Three-photon Rabi model with a Kerr term: lowest level of a sector

A doublet (σz = ±1, σ₊ = σ₋† = |↑⟩⟨↓|) couples to an untruncated oscillator a. In units of a's quantum,
H = a†a + 0.25σz + 0.25a†²a² + 0.2(a³ + a†³)(σ₊ + σ₋).
Enclose the lowest energy E among the states that H connects to |0,↓⟩ (no quanta).

Bounds are rounded outwards (lower ones down, upper ones up). Gaps, misses and percentage errors come from the printed numbers.

a³σ₊ annihilates |0,↓⟩, and a†³σ₊ and a†³σ₋ alternately generate |0,↓⟩, |3,↑⟩, |6,↓⟩, |9,↑⟩, |12,↓⟩, …. In this chain d(n) = ⟨n|H|n⟩ and β(n) = ⟨n−1|H|n⟩², counting sites from 0.
|6j,↓⟩: d(2j) = 6j − 0.25 + 0.25(6j)(6j−1) = 9j² + 4.5j − 0.25, β(2j) = 0.04(6j)(6j−1)(6j−2).
|6j+3,↑⟩: d(2j+1) = (6j+3) + 0.25 + 0.25(6j+3)(6j+2) = 9j² + 13.5j + 4.75, β(2j+1) = 0.04(6j+3)(6j+2)(6j+1).
Thus d = −0.25, 4.75, 13.25, 27.25, 44.75, 67.75, 94.25, 126.25, … and β = 0, 0.24, 4.8, 20.16, 52.8, 109.2, 195.84, 319.2, ….

For any weight q > 0, a link can lower the energy by at most qψ(n)² + (β/q)ψ(n−1)², by a completed square. So H ≥ diag R, with R(n) = d(n) − q(n) − β(n+1)/q(n+1) and q(0) = 0. The weights q(2j) = 0.25(6j)(6j−1) and q(2j+1) = 0.25(6j+3)(6j+2) give
R(2j) = 9j² + 4.5j − 0.25 − 0.25(6j)(6j−1) − 0.16(6j+1) = 5.04j − 0.41,
R(2j+1) = 9j² + 13.5j + 4.75 − 0.25(6j+3)(6j+2) − 0.16(6j+4) = 5.04j + 2.61.
So R = −0.41, 2.61, 4.63, 7.65, 9.67, … and E ≥ R(0) = −0.41.

Now keep sites 0 to 3 exact. Beyond site 3, R(n) ≥ R(4) = 9.67 ≥ x = −0.3015, so there the pivots of H − x, eliminated inwards by p(n) = d(n) − x − β(n+1)/p(n+1), are at least q(n). From q(4) = 33, rounding down:
p(3): 27.5515 − 52.8/33 → 25.9515
p(2): 13.5515 − 20.16/25.9515 → 12.7746
p(1): 5.0515 − 4.8/12.7746 → 4.6757
p(0): 0.0515 − 0.24/4.6757 → 0.0001
All are positive, so E ≥ −0.3015. The state ψ = (500, −52, 9, −1) has Σψ² = 252786 and Σdψ² = −62500 + 12844 + 1073.25 + 27.25 = −48555.5, and the links subtract 2(26000√0.24 + 468√4.8 + 9√20.16) ≥ 27606, so ⟨H⟩ ≤ (−48555.5 − 27606)/252786 ≤ −0.3012.

The coupling lowers the level by S = d(0) − E ≈ 0.0513. Each row is a separate certificate, whose pivots keep more digits than the worked ones.
last site kept | lower (pivots) | upper (chain cut there) | gap/S | time
1 | −0.3044 | −0.2975 | 0.13 | 6 ms
2 | −0.30145 | −0.30109 | 0.0070 | 5 ms
3 | −0.301331 | −0.301316 | 2.9e-4 | 5 ms
4 | −0.30132702 | −0.30132649 | 1.0e-5 | 6 ms
5 | −0.301326908 | −0.301326891 | 3.3e-7 | 7 ms

The bound −0.41 misses by 212% of S, of which 32% is ⟨R⟩ − R(0) and 68% the dropped squares. Uncertified, ⟨a†a⟩ ≈ 0.0346 and ⟨σz⟩ ≈ −0.978.

Second-order perturbation theory about site 0 gives −0.25 − 0.24/5 ≈ −0.29800, which is too high by 6.5% of S. Fourth order adds (0.24/5²)(0.24/5 − 4.8/13.5) ≈ −0.00295, and the sum, −0.30095, is too high by 0.73% of S. Without the odd links (rotating-wave approximation) the lowest level is the unpaired |0,↓⟩, at −0.25, which is too high by 100% of S.

With the couplings scaled by λ, new round weights, and the miss and S taken from each row's upper bound:
λ | bound from the least R | E | its miss/S
0.25 | −0.26000 | [−0.25302, −0.25301] | 232%
0.5 | −0.2900 | [−0.2622, −0.2621] | 231%
1.5 | −0.610 | [−0.379, −0.378] | 181%
2 | −0.890 | [−0.534, −0.533] | 126%
3 | −5.35 | [−4.32, −4.31] | 26%